A lower bound worked in full for HAlS with S–Al–H at 105°, (4e, 4o)

The model geometry is linear, with these bond lengths in Å: Al–S 2.00; Al–H 1.57. From there the angle S–Al–H is set to 105°. H is the Coulomb Hamiltonian of 4 electrons in the 4 natural orbitals of a ¹A′ CASSCF/cc-pVDZ solution, with 13 inner orbitals (11 a′, 2 a″) kept full.

Orbitals (Cs labels; main atomic weights):
1 (a″): π(Al–S); S 3p 83%, Al 3p 16%
2 (a′): in-plane π(Al–S); S 3p 58%, Al 3p 22%
3 (a′): in-plane π*(Al–S); S 3p 39%, Al 3p 39%
4 (a″): π*(Al–S); Al 3p 69%, S 3p 16%, non-valence 15%

With E_pq = Σ_σ a†_pσ a_qσ, and leaving out the constant energy of the nuclei and inner orbitals, H = Σ h_pq E_pq + ½ Σ (pq|rs)(E_pq E_rs − δ_qr E_ps). The integrals below, rounded to whole millihartrees (mEh), define this finite model, whose lower bounds say nothing about the continuum. Those not related to them by permutation symmetry are zero.
h₁₁ = −1413, h₂₂ = −1347, h₃₃ = −1110, h₄₄ = −962, h₁₄ = 158, h₂₃ = −215
(11|11) = 411, (22|22) = 348, (33|33) = 336, (44|44) = 323, (11|22) = 331, (11|33) = 298, (11|44) = 326, (22|33) = 327, (22|44) = 303, (33|44) = 295
(12|12) = 19, (13|13) = 11, (14|14) = 72, (23|23) = 110, (24|24) = 26, (34|34) = 21
(11|14) = −76, (11|23) = 83, (12|13) = 8, (12|34) = −14, (13|24) = −10, (14|22) = −37, (14|23) = −64, (14|33) = −21, (14|44) = −20, (22|23) = 47, (23|33) = 7, (23|44) = 17, (24|34) = −10

Enclose its lowest singlet energy E by a trial state and a certificate short enough to check.

Energy bounds are rounded outwards (lower ones down, upper ones up), and floors on eigenvalues and the certificate's constant are rounded down. Gaps come from the printed energies.

The determinant Φ with occupations |2200⟩ has E₀ = 2h₁₁ + 2h₂₂ + (11|11) + (22|22) + 4(11|22) − 2(12|12) = −3475. These orthogonal functions have its spin:
E₃₂²Φ/2, with coupling to Φ (23|23) = 110, lies −2h₂₂ + 2h₃₃ − (22|22) + (33|33) − 4(11|22) + 4(11|33) + 2(12|12) − 2(13|13) = 346 above it
E₃₂E₄₁Φ, with squared norm 4 and coupling to Φ −2(13|24) + 4(14|23) = −236
E₄₁²Φ/2, with coupling to Φ (14|14) = 72
E₃₁²E₄₂²Φ/4, with coupling to Φ 0
On Φ and these, H − E₀ has the lower triangle [0; 110, 346; −236, −228, 2666; 72, 0, −228, 688; 0, 72, −236, 110, 1128]. The coefficients 1, −0.25, 0.06, −0.08, 0.04 give E ≤ −3475 − 51.6574/1.0849 ≤ −3522.61. Full CI, which is numerically exact, gives E ≤ −3526.102, so the correlation energy E₀ − E is 51.102 mEh.

On 4 electrons, H is a sum over pairs of K = (h + h′)/3 + v, where h and h′ act on the pair's two electrons and v is their repulsion. A singlet has on average 3 singlet and 3 triplet pairs. Each costs at least K's lowest eigenvalue for its spin (the D condition). The normalized pair 11 has 2×(−1413)/3 + 411 = −531.0, and 12 has (−1413 − 1347)/3 + 331 ± 19. Here are K's blocks, as rounded lower triangles, each with a floor on its eigenvalues that was proved by exact elimination.
Singlet 11, 14, 22, 23, 33, 44: [−531.0; −33.0, −393.7; 19.0, 0, −550.0; 11.3, −24.0, −34.9, −382.0; 11.0, 0, 110.0, −91.5, −404.0; 72.0, 46.2, 26.0, −14.1, 21.0, −318.3] ≥ −611.4
Singlet 12, 13, 24, 34: [−570.0; 19.3, −532.0; 15.7, −78.0, −440.7; −74.0, 31.7, −64.7, −374.7] ≥ −610.6
Triplet 12, 13, 24, 34: [−608.0; 3.3, −554.0; −15.7, 50.0, −492.7; 54.0, −31.7, −44.7, −416.7] ≥ −625.4
Triplet 14, 23: [−537.7; −4.0, −602.0] ≥ −602.3
So E ≥ −3×611.4 − 3×625.4 = −3710.4, a gap of 361% of the correlation energy.

Holes give the Q condition. The full shell has the Fock elements F₁₁ = −1413 + 411 + 2×331 − 19 + 2×298 − 11 + 2×326 − 72 = 806, F₂₂ = −1347 + 348 + 2×331 − 19 + 2×327 − 110 + 2×303 − 26 = 768, F₃₃ = −1110 + 336 + 2×298 − 11 + 2×327 − 110 + 2×295 − 21 = 924, F₄₄ = −962 + 323 + 2×326 − 72 + 2×303 − 26 + 2×295 − 21 = 1090, F₁₄ = −54 and F₂₃ = 41, and the energy tr(h + F) = −1244. Its 4 holes have −F for h and the same repulsion, and form 3 singlet and 3 triplet pairs.
Singlet 11, 14, 22, 23, 33, 44: [−126.3; −82.0, −234.0; 19.0, 0, −164.0; 11.3, −24.0, 47.1, −127.0; 11.0, 0, 110.0, −9.4, −280.0; 72.0, −2.8, 26.0, −14.1, 21.0, −403.7] ≥ −426.2
Singlet 12, 13, 24, 34: [−174.7; 77.3, −267.7; −19.0, −78.0, −290.3; −74.0, −3.0, −6.7, −355.3] ≥ −387.9
Triplet 12, 13, 24, 34: [−212.7; 61.3, −289.7; 19.0, 50.0, −342.3; 54.0, 3.0, 13.3, −397.3] ≥ −416.7
Triplet 14, 23: [−378.0; −4.0, −347.0] ≥ −378.6
So E ≥ −1244 − 3×426.2 − 3×416.7 = −3772.7, a gap of 483%.

Subtracting squares first does better. Let γ_pq = ⟨E_pq⟩ and Γ_pq,rs = Σ_στ ⟨a†_pσ a†_qτ a_sτ a_rσ⟩ = Γ_qp,sr = Γ_rs,pq in a real state, so that ⟨H⟩ = Σ h_pq γ_pq + ½ Σ (pr|qs) Γ_pq,rs. ‖B‖² is ⟨B†B⟩ summed over any spin components, P†_pq = a†_p↑a†_q↓ + a†_q↑a†_p↓ (one term if p = q), and σ_pq = a†_p σ a_q with Pauli's matrices.
s₁ = ‖E₂₃ − 0.68E₁₄ + 0.37E₃₂ − 0.24E₄₁‖² = 0.0576γ₁₁ + 0.1369γ₂₂ + γ₃₃ + 0.4624γ₄₄ + 0.52Γ₁₄,₄₁ + 1.1369Γ₂₃,₃₂ + 0.3264Γ₁₁,₄₄ − 0.9832Γ₁₂,₄₃ − 1.5376Γ₁₃,₄₂ + 0.74Γ₂₂,₃₃
s₂ = ‖P†₁₁ + 0.36P†₂₂ + 0.15P†₄₄ + 0.13P†₃₃‖² = 1.169 − γ₁₁ − 0.1296γ₂₂ − 0.0169γ₃₃ − 0.0225γ₄₄ + 0.5Γ₁₁,₁₁ + 0.0648Γ₂₂,₂₂ + 0.00845Γ₃₃,₃₃ + 0.01125Γ₄₄,₄₄ + 0.36Γ₁₁,₂₂ + 0.13Γ₁₁,₃₃ + 0.15Γ₁₁,₄₄ + 0.0468Γ₂₂,₃₃ + 0.054Γ₂₂,₄₄ + 0.0195Γ₃₃,₄₄
s₃ = ‖P†₁₁ − 0.49P†₁₄ + 0.13P†₂₃‖² = 1.514 − 1.2401γ₁₁ − 0.0169γ₂₂ − 0.0169γ₃₃ − 0.2401γ₄₄ + 0.98γ₁₄ + 0.5Γ₁₁,₁₁ + 0.2401Γ₁₄,₁₄ + 0.2401Γ₁₄,₄₁ + 0.0169Γ₂₃,₂₃ + 0.0169Γ₂₃,₃₂ − 0.98Γ₁₁,₁₄ + 0.26Γ₁₁,₂₃ − 0.1274Γ₁₄,₂₃ − 0.1274Γ₁₄,₃₂
s₄ = ‖P†₁₂ + 0.3P†₁₃ − 0.2P†₃₄‖² = 2.26 − 1.09γ₁₁ − γ₂₂ − 0.13γ₃₃ − 0.04γ₄₄ + 0.12γ₁₄ − 0.6γ₂₃ + Γ₁₂,₁₂ + Γ₁₂,₂₁ + 0.09Γ₁₃,₁₃ + 0.09Γ₁₃,₃₁ + 0.04Γ₃₄,₃₄ + 0.04Γ₃₄,₄₃ + 0.6Γ₁₂,₁₃ + 0.6Γ₁₂,₃₁ − 0.4Γ₁₂,₃₄ − 0.4Γ₁₂,₄₃ − 0.12Γ₁₃,₃₄ − 0.12Γ₁₃,₄₃
s₅ = ‖σ₂₃ + 0.83σ₃₃ − 0.25σ₃₂‖² = 0.1875γ₂₂ + 5.0667γ₃₃ − 1.245γ₂₃ − 2.125Γ₂₃,₂₃ − 1.0625Γ₂₃,₃₂ − 2.0667Γ₃₃,₃₃ + 1.5Γ₂₂,₃₃ − 3.735Γ₂₃,₃₃
s₆ = ‖−0.87E₂₃ − 0.55E₁₁ − 0.25E₃₂ + 1‖² = 1 − 0.7975γ₁₁ + 0.0625γ₂₂ + 0.7569γ₃₃ − 2.24γ₂₃ + 0.3025Γ₁₁,₁₁ + 0.8194Γ₂₃,₃₂ + 1.232Γ₁₂,₁₃ + 0.435Γ₂₂,₃₃
s₇ = ‖E₁₄ + 0.24E₃₃ − 0.17E₃₂ + 0.12E₄₁‖² = 0.0144γ₁₁ + 0.0289γ₂₂ + 0.0576γ₃₃ + γ₄₄ − 0.0816γ₂₃ + 1.0144Γ₁₄,₄₁ + 0.0289Γ₂₃,₃₂ + 0.0576Γ₃₃,₃₃ + 0.24Γ₁₁,₄₄ − 0.34Γ₁₂,₄₃ − 0.0408Γ₁₃,₄₂ + 0.5376Γ₁₃,₄₃ − 0.0816Γ₂₃,₃₃
s₈ = ‖E₂₄ − 0.69E₁₃ + 0.29E₄₃ + 0.13E₄₂‖² = 0.0169γ₂₂ + 0.5602γ₃₃ + γ₄₄ + 0.0754γ₂₃ + 0.4761Γ₁₃,₃₁ + 1.0169Γ₂₄,₄₂ + 0.0841Γ₃₄,₄₃ − 0.1794Γ₁₂,₃₄ − 0.4002Γ₁₃,₃₄ − 1.38Γ₁₄,₃₂ + 0.26Γ₂₂,₄₄ + 0.58Γ₂₃,₄₄ + 0.0754Γ₂₄,₄₃
s₉ = ‖E₁₃ + 0.82E₂₄ − 0.46E₄₃ + 0.05E₄₂‖² = 0.0025γ₂₂ + 1.2116γ₃₃ + 0.6724γ₄₄ − 0.046γ₂₃ + Γ₁₃,₃₁ + 0.6749Γ₂₄,₄₂ + 0.2116Γ₃₄,₄₃ + 0.1Γ₁₂,₃₄ − 0.92Γ₁₃,₃₄ + 1.64Γ₁₄,₃₂ + 0.082Γ₂₂,₄₄ − 0.7544Γ₂₃,₄₄ − 0.046Γ₂₄,₄₃
s₁₀ = ‖P†₂₂ − 0.4P†₁₁ + 0.26P†₃₃ + 0.05P†₄₄‖² = 1.2301 − 0.16γ₁₁ − γ₂₂ − 0.0676γ₃₃ − 0.0025γ₄₄ + 0.08Γ₁₁,₁₁ + 0.5Γ₂₂,₂₂ + 0.0338Γ₃₃,₃₃ + 0.00125Γ₄₄,₄₄ − 0.4Γ₁₁,₂₂ − 0.104Γ₁₁,₃₃ − 0.02Γ₁₁,₄₄ + 0.26Γ₂₂,₃₃ + 0.05Γ₂₂,₄₄ + 0.013Γ₃₃,₄₄

In ⟨H⟩ − 81.6s₁ − 48s₂ − 83.1s₃ − 26.8s₄ − 10.3s₅ − 35s₆ − 73s₇ − 17s₈ − 10s₉ − 3s₁₀, these coefficients change:
constant: −1.169×48 − 1.514×83.1 − 2.26×26.8 − 35 − 1.2301×3 ≥ −281.19
γ₁₁: −1413 − 0.0576×81.6 + 48 + 1.2401×83.1 + 1.09×26.8 + 0.7975×35 − 0.0144×73 + 0.16×3 ≈ −1210.09
γ₂₂: −1347 − 0.1369×81.6 + 0.1296×48 + 0.0169×83.1 + 26.8 − 0.1875×10.3 − 0.0625×35 − 0.0289×73 − 0.0169×17 − 0.0025×10 + 3 ≈ −1327.29
γ₃₃: −1110 − 81.6 + 0.0169×48 + 0.0169×83.1 + 0.13×26.8 − 5.0667×10.3 − 0.7569×35 − 0.0576×73 − 0.5602×17 − 1.2116×10 + 0.0676×3 ≈ −1290.22
γ₄₄: −962 − 0.4624×81.6 + 0.0225×48 + 0.2401×83.1 + 0.04×26.8 − 73 − 17 − 0.6724×10 + 0.0025×3 ≈ −1074.34
γ₁₄: 316 − 0.98×83.1 − 0.12×26.8 ≈ 231.35
γ₂₃: −430 + 0.6×26.8 + 1.245×10.3 + 2.24×35 + 0.0816×73 − 0.0754×17 + 0.046×10 ≈ −317.56
Γ₁₁,₁₁: 205.5 − 0.5×48 − 0.5×83.1 − 0.3025×35 − 0.08×3 ≈ 129.12
Γ₁₂,₁₂: 331 − 26.8 = 304.2
Γ₁₂,₂₁: 19 − 26.8 = −7.8
Γ₁₃,₁₃: 298 − 0.09×26.8 ≈ 295.59
Γ₁₃,₃₁: 11 − 0.09×26.8 − 0.4761×17 − 10 ≈ −9.51
Γ₁₄,₁₄: 326 − 0.2401×83.1 ≈ 306.05
Γ₁₄,₄₁: 72 − 0.52×81.6 − 0.2401×83.1 − 1.0144×73 ≈ −64.44
Γ₂₂,₂₂: 174 − 0.0648×48 − 0.5×3 ≈ 169.39
Γ₂₃,₂₃: 327 − 0.0169×83.1 + 2.125×10.3 ≈ 347.48
Γ₂₃,₃₂: 110 − 1.1369×81.6 − 0.0169×83.1 + 1.0625×10.3 − 0.8194×35 − 0.0289×73 ≈ −4.02
Γ₂₄,₄₂: 26 − 1.0169×17 − 0.6749×10 ≈ 1.96
Γ₃₃,₃₃: 168 − 0.00845×48 + 2.0667×10.3 − 0.0576×73 − 0.0338×3 ≈ 184.58
Γ₃₄,₃₄: 295 − 0.04×26.8 ≈ 293.93
Γ₃₄,₄₃: 21 − 0.04×26.8 − 0.0841×17 − 0.2116×10 ≈ 16.38
Γ₄₄,₄₄: 161.5 − 0.01125×48 − 0.00125×3 ≈ 160.96
Γ₁₁,₁₄: −152 + 0.98×83.1 ≈ −70.56
Γ₁₁,₂₂: 19 − 0.36×48 + 0.4×3 = 2.92
Γ₁₁,₂₃: 16 − 0.26×83.1 ≈ −5.61
Γ₁₁,₃₃: 11 − 0.13×48 + 0.104×3 ≈ 5.07
Γ₁₁,₄₄: 72 − 0.3264×81.6 − 0.15×48 − 0.24×73 + 0.02×3 ≈ 20.71
Γ₁₂,₁₃: 166 − 0.6×26.8 − 1.232×35 = 106.8
Γ₁₂,₃₁: 16 − 0.6×26.8 = −0.08
Γ₁₂,₃₄: −20 + 0.4×26.8 + 0.1794×17 − 0.1×10 ≈ −7.23
Γ₁₂,₄₃: −128 + 0.9832×81.6 + 0.4×26.8 + 0.34×73 ≈ −12.23
Γ₁₃,₃₄: 0.12×26.8 + 0.4002×17 + 0.92×10 ≈ 19.22
Γ₁₃,₄₂: −128 + 1.5376×81.6 + 0.0408×73 ≈ 0.45
Γ₁₃,₄₃: −42 + 0.12×26.8 − 0.5376×73 ≈ −78.03
Γ₁₄,₂₃: −28 + 0.1274×83.1 ≈ −17.41
Γ₁₄,₃₂: −20 + 0.1274×83.1 + 1.38×17 − 1.64×10 ≈ −2.35
Γ₂₂,₃₃: 110 − 0.74×81.6 − 0.0468×48 − 1.5×10.3 − 0.435×35 − 0.26×3 ≈ 15.91
Γ₂₂,₄₄: 26 − 0.054×48 − 0.26×17 − 0.082×10 − 0.05×3 ≈ 18.02
Γ₂₃,₃₃: 14 + 3.735×10.3 + 0.0816×73 ≈ 58.43
Γ₂₃,₄₄: −20 − 0.58×17 + 0.7544×10 ≈ −22.32
Γ₂₄,₄₃: −20 − 0.0754×17 + 0.046×10 ≈ −20.82
Γ₃₃,₄₄: 21 − 0.0195×48 − 0.013×3 ≈ 20.03
Sharing each, unrounded, among its equal moments gives new integrals, and a new K.
Singlet 11, 14, 22, 23, 33, 44: [−548.48; 4.63, −519.87; 2.92, 0, −546.08; −3.96, −9.88, −8.38, −529.04; 5.07, 0, 15.91, −33.54, −491.00; 20.71, 26.24, 18.02, −15.78, 20.03, −394.32] ≥ −551.59
Singlet 12, 13, 24, 34: [−549.39; 0.43, −547.36; 1.56, −13.78, −495.58; −9.73, 9.15, −46.34, −477.88] ≥ −551.57
Triplet 12, 13, 24, 34: [−533.79; 0.51, −528.34; −1.56, −14.22, −499.51; 2.50, 10.07, −25.52, −510.64] ≥ −534.25
Triplet 14, 23: [−391.00; −7.53, −521.00] ≥ −521.44
So E ≥ −281.19 − 3×551.59 − 3×534.25 = −3538.71, a gap of 25%, and with the short trial state −3538.71 ≤ E ≤ −3522.61.

What each square buys, with the weights optimized afresh each time:
square | E ≥ with those up to it | E ≥ with all but it
s₁ | −3649.7 | −3640.0
s₂ | −3599.3 | −3568.1
s₃ | −3594.4 | −3565.4
s₄ | −3587.4 | −3574.6
s₅ | −3577.0 | −3572.5
s₆ | −3558.4 | −3562.7
s₇ | −3546.9 | −3554.9
s₈ | −3540.1 | −3540.8
s₉ | −3538.4 | −3540.1
s₁₀ | −3538.4 | −3538.4

A semidefinite program over all squares of aa, a†a† and a†a (DQG) certifies −3528.15 (a gap of 4.0%, in 0.03 s). Adding T1 and T2′, the sums of two squares of cubic operators whose three-electron terms cancel, gives −3526.188 (a gap of 0.17%, in 0.07 s).